Temple and Schur bounds for Fe₃ as a sulfide-bridged triangle

Sites 1, 3 are Fe²⁺ (s = 2); site 2 is Fe³⁺ (s = 5/2). H = Σ J Sᵢ·Sⱼ over 3 bonds (model values, cm⁻¹):
J = 180 on 1–2
J = 100 on 2–3
J = 50 on 1–3
Bound E(S), the lowest energy of total spin S, and find the ground state's spin.

Bounds are rounded outwards (lower ones down, upper ones up), and the terms of Schur's sum are rounded up. Errors and differences come from the printed numbers.

With S(…) summing spins, H is H₀ = 180 S₁·S₂ + 100 S(1,2)·S₃ plus V = −50 S₁·S₃. If S(1,2) has spin a, H₀ has Kambe's levels ε = 40 a(a+1) + 50 S(S+1) − 1627.5. Also −50 S₁·S₃ ≥ −50×2×2 = −200.

By Weyl, a sector's nth level is at least its nth ε − 200; ρ is this bound for n = 2. Its first Kambe state has ⟨H⟩ = η ≥ E, where each bond of V adds J × projection factors × the dot product of the groups it joins. V's squared elements w to other states follow from 6j symbols, and only nonzero ones are listed. Temple gives E ≥ η − Σw/(ρ − η) if η < ρ. The Schur complement gives E ≥ L if L < ρ and Σ w/(ε − 200 − L) ≤ η − L.

S = 3/2, 4 multiplets: a = 1/2 at ε = −1410, 3/2 at −1290, 5/2 at −1090, 7/2 at −810.
  η = −1410 − 50×(−4/3)×(−3/2) = −1510, and ρ = −1490.
  To a = 3/2 at −1290: w = 50²×7 = 17500
  Temple: E ≥ −1510 − 17500/20 ≥ −2385.0, worse than Weyl's −1610.
  Schur: L = −1632.7 works, as 17500/142.7 ≤ 122.64 ≤ 122.7. Weyl's −1610 is better.

S = 1/2, 2 multiplets: a = 3/2 at ε = −1440, 5/2 at −1240.
  η = −1440 − 50×(2/15)×(−9/2) = −1410, and ρ = −1440.
  To a = 5/2 at −1240: w = 50²×36/25 = 3600
  Temple fails, as η ≥ ρ.
  Schur: L = −1486.9 works, as 3600/46.9 ≤ 76.76 ≤ 76.9.

Diagonalization certifies −1572.422 ≤ E(3/2) ≤ −1572.421. Errors from that upper end, relative to η − E ≈ −1510 + 1572.421 = 62.421, with Schur and Ritz keeping the lowest Kambe states exactly:
  Weyl: ≥ −1610 (60%)
  Temple: ≥ −2385.0 (1302%)
  1 state: ≥ −1632.7 (96.6%), ≤ −1510 (100%)
  2 states: ≥ −1576.7 (6.9%), ≤ −1568.6 (6.1%)
  3 states: ≥ −1572.450 (0.046%), ≤ −1572.381 (0.064%)
Second-order perturbation theory, −1510 − 17500/120 ≈ −1655.8, is too low by 134% of η − E.

For other spins Weyl gives E(5/2) ≥ −1360 from a = 1/2, E(7/2) ≥ −890 from a = 3/2, E(9/2) ≥ −240 from a = 5/2, and no less for the rest. So S = 3/2 is lowest, by between −1486.9 + 1572.421 = 85.521 and −1410 + 1572.422 = 162.422 cm⁻¹.